Ground state of 20 particles with the Coulomb repulsion 1/r on a prolate spheroid

20 identical classical particles lie on the spheroid ρ² + (z/1.5)² = 1 (ρ is the distance from the z axis). Each of the 190 pairs adds v = 1/r, with r the straight-line distance. Enclose the lowest energy E₀ over all configurations.

Bounds are rounded outwards (lower ones down, upper ones up). Gaps come from the printed bounds, and shares of the gap are rounded so that they add up.

The tangent in r² at r = 2.18 gives v ≥ 0.68807 − 0.048262r² (rounded outwards). All points lie in a ball of squared radius 2.25, so Σ_pairs r² ≤ 900, and E₀ ≥ 87.2. A regular 20-gon at ρ = 1 has the distances 0.313, 0.618, 0.908, 1.176, 1.414, 1.618, 1.782, 1.902, 1.975, 2. Unrounded, they give v = 3.196, 1.618, 1.101, 0.8507, 0.7071, 0.6180, 0.5612, 0.5257, 0.5062, 0.5000, so E₀ ≤ 198.7.

The best of 600 numerical descents (point group D2), with its particles grouped by place on the meridian, and with distances and energies from the unrounded positions:
particles | ρ | z | azimuths φ (°) | nearest r | Σv within
2 | 0.382 | 1.387 | 0 180 | 0.763 | 1.311
2 | 0.668 | 1.117 | 85 265 | 0.789 | 0.749
2 | 0.877 | 0.721 | 151 331 | 0.879 | 0.570
2 | 0.937 | 0.523 | 34 214 | 0.941 | 0.533
2 | 0.991 | 0.202 | 97 277 | 0.972 | 0.505
2 | 0.991 | −0.202 | 168 348 | 0.972 | 0.505
2 | 0.937 | −0.523 | 50 230 | 0.941 | 0.533
2 | 0.877 | −0.721 | 114 294 | 0.879 | 0.570
2 | 0.668 | −1.117 | 179 359 | 0.789 | 0.749
2 | 0.382 | −1.387 | 85 265 | 0.763 | 1.311
Pairs between rows add 122.120. The total, verified and rounded up, gives E₀ ≤ 129.46.

Let K(x, x′) = Σ_m K_m(s, s′) cos m(φ − φ′), s being the place on the meridian. If each K_m is a positive semidefinite form in a few functions of s, then Σ_ij K, with i = j included, is a sum of squares. Subtracting it and sharing the one-body terms among the pairs gives E₀ ≥ 190 min [v − 2K(x, x′) + W(x) + W(x′)] with W = −K(x, x)/19. With functions adapted to the trial configuration above, a semidefinite program picks K at sampled positions, and the minimum is then bounded rigorously on small cells that cover all positions. Its dual, the relaxed optimum, is a pair distribution that no configuration need have. The table gives its (uncertified) particle count and mean z in zones cut midway between the rows above, omitting zones with under 0.01 and merging neighbours whose means nearly coincide. Gaps are relative to 20a|v′(a)| = 22.8, with a = 0.879 the median nearest distance.
functions for m = 0, 1, … | relaxed optimum | lower bound | gap | seconds
5 3 1 | 1.83 at 1.42, 0.86 at 1.05, 6.82 at 0.7, 0.64 at 0.19, 0.26 at −0.33, 6.56 at −0.69, 1.3 at −1.05, 1.73 at −1.42 | 122.48 | 31% | 5.7
6 4 3 2 | 2.19 at 1.5, 1.27 at 1.03, 2.86 at 0.72, 2.52 at 0.5, 1.58 at 0.15, 0.42 at −0.2, 3.1 at −0.51, 2.71 at −0.75, 1.14 at −1.02, 2.21 at −1.49 | 126.97 | 11% | 5.7
9 6 5 4 3 1 | 1.88 at 1.43, 4.04 at 0.96, 1.69 at 0.5, 2.48 at 0.16, 2.29 at −0.17, 1.7 at −0.5, 4.06 at −0.97, 1.86 at −1.43 | 129.11 | 1.5% | 7.6
12 10 8 7 6 5 3 2 | 1.59 at 1.4, 2.72 at 1.11, 1.49 at 0.74, 2.14 at 0.52, 2.11 at 0.15, 2.05 at −0.16, 1.98 at −0.51, 1.62 at −0.74, 2.75 at −1.12, 1.55 at −1.4 | 129.33 | 0.57% | 9.7
13 12 12 11 9 8 7 5 4 3 1 | 1.74 at 1.39, 2.39 at 1.1, 1.85 at 0.77, 1.82 at 0.5, 2.31 at 0.16, 2.08 at −0.17, 1.81 at −0.5, 1.81 at −0.77, 2.43 at −1.1, 1.76 at −1.39 | 129.34 | 0.53% | 15

Of the best kernel's gap of 0.12 (with shares from unrounded values), 32% is the trial's Σ_ij K, led by m = 2 (12%), m = 4 (11%) and m = 0 (5%). Passing from sampled positions to whole cells loses 30%, and the rest is pairs above the minimum.

The number n of particles with |z| < 1.5 cos(3π/8) ≈ 0.574 is 8 in the trial and 7.24 in the best kernel's relaxed optimum. Adding up the table's zones by their means would give 8.02, but the cut runs through a zone. Once n is fixed, pairs with two, one or no particles there can have separate minima. For n = 8 a new kernel gives 28 × 0.68083 + 96 × 0.68081 + 66 × 0.68077 ≥ 129.35. One more kernel is made for n = 0 to 7 together and one for n = 9 to 20 together (34 s in all), and each n takes the best bound from any kernel, the earlier ones included:
n | E, at least
0 to 3 | 129.34
4 to 13 | 129.35
14 to 18 | 129.36
19 to 20 | 129.37
No value of n is ruled out. In all, 129.34 ≤ E₀ ≤ 129.46, a gap of 0.53% against the tangent's 185%.